Proving the ground-state spin of a ring of 8 sites as a site energy varies

The eight sites have one orbital each, and the eight bonds are 1–2–…–8 and 1–8. The Hamiltonian is H = −t Σ hᵢⱼ + U Σ nᵢ↑nᵢ↓, where hᵢⱼ = Σσ (c†ᵢσ cⱼσ + h.c.) hops along a bond. Here t = 1 and U = 8, so energies are in units of t.

Let H(λ) be this Hamiltonian with the energy of sites 1, 2, 3 and 4 raised by λ. E(S) is the finite model's lowest energy with four electrons and total spin S. Which spin is lowest at each point of 1.5 ≤ λ ≤ 4?

Lower bounds are rounded down, intervals where the spin is proved are rounded inwards, and those that contain a crossing outwards. Percentages come from the printed intervals.

Values on a grid prove nothing in between, but each E is a minimum of functions linear in λ, and so is concave. It therefore lies above the chord through any two lower bounds, between their points, and below the straight line ⟨H(λ)⟩ of any one trial state, whose slope is that state's occupation of the shifted sites. The lower bounds below come from verified Cholesky factorizations (the numbers of multiplets are 336 for S = 0 and 378 for S = 1; 0.5 s in all), and the lines from the lowest state at each point, rounded upwards.

λ | E(0) ≥ | line above E(0) | E(1) ≥ | line above E(1) | other spins ≥
1.5 | −3.0321 | −4.9436 + 1.2744λ | −3.1794 | −5.1843 + 1.3367λ | −2.4346
2.2 | −2.2328 | −3.7411 + 0.6857λ | −2.3301 | −4.7128 + 1.0831λ | −1.5666
2.42 | −2.0996 | −3.3921 + 0.5342λ | −2.1033 | −4.4591 + 0.9736λ | −1.3085
2.5 | −2.0586 | −3.2845 + 0.4904λ | −2.0273 | −4.339 + 0.9248λ | −1.2158
3 | −1.8648 | −2.7822 + 0.3059λ | −1.6592 | −3.2727 + 0.5379λ | −0.7755
4 | −1.6501 | −2.2534 + 0.1509λ | −1.3540 | −2.0526 + 0.1747λ | −0.5396

The lines above E(0) from λ = 3 and 4 meet at λ ≈ 3.4116, at a height of −1.7386. The nearest rival chord, under E(1), is at −1.5336 there and clears both ends too, so S = 0 on that whole interval. Between λ = 2.42 and 2.5, the chord under E(0) minus the line −4.4591 + 0.9736λ above E(1) goes from 0.003388 to −0.0335, which gives S = 1 from 2.42 up to 2.4273. Between λ = 3 and 2.5, the chord under E(1) minus the line −2.7822 + 0.3059λ above E(0) goes from 0.2053 to −0.00985, which gives S = 0 from 3 down to 2.523. The points were chosen one at a time, each near the middle of a long stretch that was still open. Using every interval's chords and the lines from its two ends, they decide this much:

point added | proved | share of the range left open
1.5 and 4 | S = 1 on (1.5, 1.68); S = 0 on (3.49, 4) | 72%
3 | S = 1 on (1.5, 1.76); S = 0 on (2.71, 4) | 38%
2.2 | S = 1 on (1.5, 2.35); S = 0 on (2.62, 4) | 11%
2.5 | S = 1 on (1.5, 2.408); S = 0 on (2.44, 4) | 1.3%
2.42 | S = 1 on (1.5, 2.4273); S = 0 on (2.4296, 4) | 0.092%

The triplet and the singlet cross somewhere in 2.4273 ≤ λ ≤ 2.4296. At λ = 2.42 their lines' slopes are 0.9736 and 0.5342, so raising λ favours the singlet.